Free energy of the spin-½ XY antiferromagnet in a field on the trellis lattice at T = 3

The infinite trellis lattice has sites A and B in each cell (x,y). The bonds are A–A(1,0), A–B, A–B(−1,0), A–B(0,−1), B–B(1,0) and their translates, where a bare letter means cell 0. Each site has Pauli matrices X, Y, Z, and H is the sum of XᵢXⱼ + YᵢYⱼ over bonds and −2 Zᵢ over sites. Bound f = −T ln tr e^(−H/T) per site.

Bounds are rounded outwards (lower ones down, upper ones up). Gaps and their scale Δ come from the printed numbers, and Δ is rounded up.

Cover the lattice with copies of a tile of N sites. The product of their Gibbs states gives Nf ≤ −T ln tr e^(−H_tile/T) + ⟨cut bonds⟩ (Gibbs–Bogoliubov). For a lower bound, put bonds related by H's symmetries in one class, and divide each coupling in the tile by the share of its class that the tiles keep. H is then the mean of that tiling's symmetric images, and as f is concave in H, Nf is at least the scaled tile's free energy.

The tile 1 = A, 2 = B has these levels, with Sᶻ = ΣZᵢ/2.
Sᶻ = 0: on ↑↓, ↓↑, [0, 2; 2, 0] gives −2, 2
Sᶻ = ±1: 0
These are without the field, which adds −4 Sᶻ.
The trace is e^(4/3) + e^(2/3) + e^(−2/3) + e^(−4/3) ≈ 6.5184, and the cut bonds average zero, so f ≤ −2.8119. It lacks a class of bond, and so gives no lower bound.

The tile 1 = B(−1,0), 2 = A, 3 = B, 4 = A(1,0), repeated by (2,0) and (0,1), has these levels.
Sᶻ = 0: on ↑↑↓↓, ↑↓↑↓, ↑↓↓↑, ↓↑↑↓, ↓↑↓↑, ↓↓↑↑, [0, 2, 2, 2, 0, 0; 2, 0, 2, 2, 0, 0; 2, 2, 0, 0, 2, 2; 2, 2, 0, 0, 2, 2; 0, 0, 2, 2, 0, 2; 0, 0, 2, 2, 2, 0] gives 1 − √33, −2 (×2), 0, 2, 1 + √33
Sᶻ = ±1: on ↑↑↑↓, ↑↑↓↑, ↑↓↑↑, ↓↑↑↑, [0, 2, 2, 0; 2, 0, 2, 2; 2, 2, 0, 2; 0, 2, 2, 0] gives 1 − √17, −2, 0, 1 + √17
Sᶻ = ±2: 0
These are without the field, which adds −4 Sᶻ.
The trace is e^(8/3) + e^(2.37) + e^(2) + e^(1.58) + e^(4/3) + … ≈ 49.024, so f ≤ −2.9192.

These are the bounds from the most compact tiles found, with times that leave out that search.
N | bonds kept | f ≥ | f ≤ | time
2 | 1 of 5 | – | −2.8119 | <0.01 s
4 | 5 of 10 | – | −2.9192 | <0.01 s
6 | 9 of 15 | – | −2.9586 | <0.01 s
8 | 13 of 20 | – | −2.9784 | 0.01 s
10 | 17 of 25 | −3.3956 | −3.0129 | 0.1 s
12 | 21 of 30 | −3.3936 | −3.0174 | 2 s

Now order the sites by y, then x, then letter. Give each a shield, a few earlier sites, and let h be its bonds to earlier sites plus its field. By strong subadditivity, f is at least the mean over sites of ⟨h⟩ − T[S(site and shield) − S(shield)]. Each term alone is at least −T ln λmax(R), where R is e^(−h/T) traced over the site.
A has the earlier neighbours B(−1,0), A(−1,0), B(0,−1), and R has eigenvalues 2.656 (×2), 2.762 (×2), 3.094, 3.425, 4.301, 4.421. Its shield then grows by B(1,−1), B(2,−1).
B has the earlier neighbours A, B(−1,0), and R has eigenvalues 2.461, 2.867, 3.083, 3.488. Its shield then grows by B(1,−1), B(2,−1), B(3,−1).
So −(3/2) ln(4.421 × 3.488) gives f ≥ −4.11. The Markov entropy decomposition instead minimizes that mean over density matrices that agree wherever their images under H's symmetries overlap, with shields grown to k sites. Its gap to the best tiling's f ≤ −3.0174 is given relative to Δ = 1.11, the most that the best lower bound lets f lie below −T ln 2.
k | unknown averages | f ≥ | gap/Δ | time
2 | 37 | −3.2646 | 22% | 0.2 s
3 | 58 | −3.2444 | 20% | 0.2 s
4 | 223 | −3.1935 | 16% | 0.5 s
5 | 894 | −3.1878 | 15% | 4 s

These are some uncertified averages in the density matrices that attain those bounds, with a dash where none of them holds the sites.
average | k = 2 | k = 3 | k = 5
⟨XX⟩ on A, A(1,0) | −0.244 | −0.256 | −0.218
⟨XX⟩ on A, B | −0.130 | −0.113 | −0.125
⟨XX⟩ on A, B(0,−1) | −0.315 | −0.302 | −0.262
⟨Z⟩ on A | 0.423 | 0.429 | 0.437
⟨XX⟩ on B(−1,0), B(0,−1) | 0.138 | 0.012 | 0.033
⟨XX⟩ on A(−1,0), B(0,−1) | 0.349 | 0.402 | 0.121
⟨XX⟩ on B(−1,0), B(1,−1) | – | −0.235 | −0.033

For comparison, the high-temperature series −T ln 2 − (9/2)T⁻¹ + 2T⁻² + (145/12)T⁻³ is no bound. It is set beside the bounds on f here.
T | k = 4 ≥ | tiles ≤ | series
12 | −8.675 | −8.616 | −8.672
6 | −4.821 | −4.715 | −4.797
3 | −3.194 | −3.017 | −2.910
3/2 | −2.648 | −2.385 | 0.429
3/4 | −2.515 | −2.181 | 25.678